Density-matrix conditions for the cation of pentadienal in the Hubbard model

The neutral parent is C₅H₆O, with the SMILES C=CC=CC=O. Its six heavy atoms, numbered in that order, have one π orbital each, and the five bonds are 1–2–3–4–5–6. The Hamiltonian is H = −t Σ hᵢⱼ + Σ εᵢnᵢ + U Σ nᵢ↑nᵢ↓, where hᵢⱼ = Σσ (c†ᵢσ cⱼσ + h.c.) hops along a bond. Here t = 1 and U = 4, so energies are in units of t. The site energy εᵢ is −1 on oxygen 6, and 0 elsewhere.

We bound E₀, the lowest energy of this finite lattice model with five π electrons and any spin, by minimizing ⟨H⟩ under conditions that every two-electron density matrix obeys. The dual solutions are verified in interval arithmetic.

Bounds are rounded outwards (lower ones down, upper ones up). Gaps, gains and their percentages come from the printed numbers.

The Hückel levels are −1.942, −1.497, −0.709, 0.241, 1.136 and 1.771, so five free electrons leave an open shell, with one in the orbital at −0.709. The best determinant found gives E₀ ≤ −4.176 and a Lanczos vector of spin 1/2 over 300 determinants gives E₀ ≤ −4.926, a correlation energy of 0.750.

Averaged over spin rotations, the one- and two-electron density matrices have 372 distinct entries, which fix ⟨H⟩ and are tied by ⟨Σnᵢ⟩ = 5 and ⟨c†c(Σnᵢ − 5)⟩ = 0. Condition D asks for ⟨A†A⟩ ≥ 0 for every combination A of products cc, which gives blocks of 21 singlet and 15 triplet pairs. Alone, it lets all 10 electron pairs take the ground state of two electrons with the one-body terms divided by 4. That energy is at least −0.8689 for a singlet and −0.8598 for a triplet, so E₀ ≥ 10×(−0.8689) = −8.6890. This puts 3.70 electrons in one orbital.

Q does the same for c†c†, and G for c†c less a constant, with 36 charge and 36 spin operators. T1 and T2 ask for ⟨A†A + AA†⟩ ≥ 0 with A made of ccc or of c†cc, in which three-electron terms cancel; T2 has 216 spin-½ and 90 spin-3/2 operators.

conditions | largest block | seconds | E₀ ≥ | gap/correlation energy
DQ | 21 | 0.2 | −5.900 | 130%
DG | 36 | 0.5 | −5.262 | 45%
DQG | 36 | 0.5 | −5.190 | 35%
DQG + T1 | 70 | 1.0 | −5.047 | 16%
DQG + T2 terms within a bond | 36 | 0.6 | −5.174 | 33%
DQG + T2 terms on any two atoms | 96 | 1 | −5.058 | 18%
DQG + T1 + T2 | 216 | 6.4 | −4.961 | 4.7%
DQG at Sᶻ = ½, without the spin average | 71 | 4.1 | −5.071 | 19%

The optima found violate the missing conditions by these lowest eigenvalues, for A with a unit vector of coefficients over distinct products of spin orbitals.

optimum | Q (singlet, triplet) | G (charge, spin) | T1 (spin ½, 3/2) | T2 (spin ½, 3/2)
D | −1.4, −1.4 | −3.0, −5.5 | −1.5, −1.5 | −5.5, −5.5
DQ | imposed | −0.17, −0.27 | −0.11, −0.073 | −0.30, −0.31
DG | −0.086, ≥ 0 | imposed | −0.11, −0.026 | −0.16, −0.044
DQG | imposed | imposed | −0.039, −0.021 | −0.055, −0.037
DQG + T1 | imposed | imposed | imposed | −0.023, −0.020

A most violated T2 operator at the DQG optimum has 5%, 66% and 29% of its weight on one, two and three atoms. Of the 0.229 that T1 and T2 gain together, T1 alone brings 62% and T2 within bonds 7%. Taking one block out of DQG lowers its unrounded bound by 0.407 for D's singlets, 0.183 for G's spin block, 0.072 for Q's singlets, 0.032 for G's charge block and 0.017 for D's triplets, and by under 0.001 for Q's triplets. Some of the uncertified optimal moments compare with the trial state's as follows.

moment | DQ | DQG | all five | trial state
⟨n₁⟩ | 0.802 | 0.825 | 0.820 | 0.821
⟨n₂⟩ | 0.832 | 0.818 | 0.815 | 0.813
⟨n₃⟩ | 0.793 | 0.770 | 0.750 | 0.745
⟨n₄⟩ | 0.803 | 0.786 | 0.777 | 0.774
⟨n₅⟩ | 0.821 | 0.825 | 0.841 | 0.845
⟨n₁↑n₁↓⟩ | 0.013 | 0.025 | 0.033 | 0.034
⟨n₂↑n₂↓⟩ | 0.030 | 0.058 | 0.070 | 0.072
⟨n₃↑n₃↓⟩ | 0.017 | 0.041 | 0.055 | 0.057
⟨n₄↑n₄↓⟩ | 0.017 | 0.038 | 0.054 | 0.055
⟨n₅↑n₅↓⟩ | 0.029 | 0.048 | 0.060 | 0.062
⟨h₁₂⟩ | 1.254 | 1.152 | 1.161 | 1.169
⟨h₂₃⟩ | 1.018 | 1.027 | 1.038 | 1.035
⟨h₃₄⟩ | 1.019 | 1.001 | 1.045 | 1.051
⟨h₄₅⟩ | 0.971 | 0.965 | 0.943 | 0.921
⟨h₅₆⟩ | 1.310 | 1.149 | 1.162 | 1.180
⟨S₁·S₂⟩ | −0.570 | −0.336 | −0.320 | −0.321
⟨S₂·S₃⟩ | −0.355 | −0.219 | −0.189 | −0.182
⟨S₃·S₄⟩ | −0.339 | −0.194 | −0.185 | −0.183
⟨S₄·S₅⟩ | −0.345 | −0.229 | −0.197 | −0.186
natural occupation 2 | 1.864 | 1.739 | 1.744 | 1.747
natural occupation 3 | 0.886 | 0.923 | 0.958 | 0.975
natural occupation 4 | 0.134 | 0.233 | 0.232 | 0.228

As the electron number N varies, the first three rungs give these lower bounds.

N | best determinant | trial spin | E₀ ≤ | DQ | DG | DQG | last gap/correlation energy
4 | −4.575 | 0 | −5.189 | −5.732 | −5.299 | −5.278 | 14%
5 | −4.176 | 1/2 | −4.926 | −5.900 | −5.262 | −5.190 | 35%
6 | −3.398 | 0 | −4.127 | −5.272 | −4.323 | −4.275 | 20%
7 | −0.580 | 1/2 | −1.263 | −2.264 | −2.060 | −1.524 | 38%
8 | 2.717 | 0 | 2.032 | 1.436 | 1.080 | 1.935 | 14%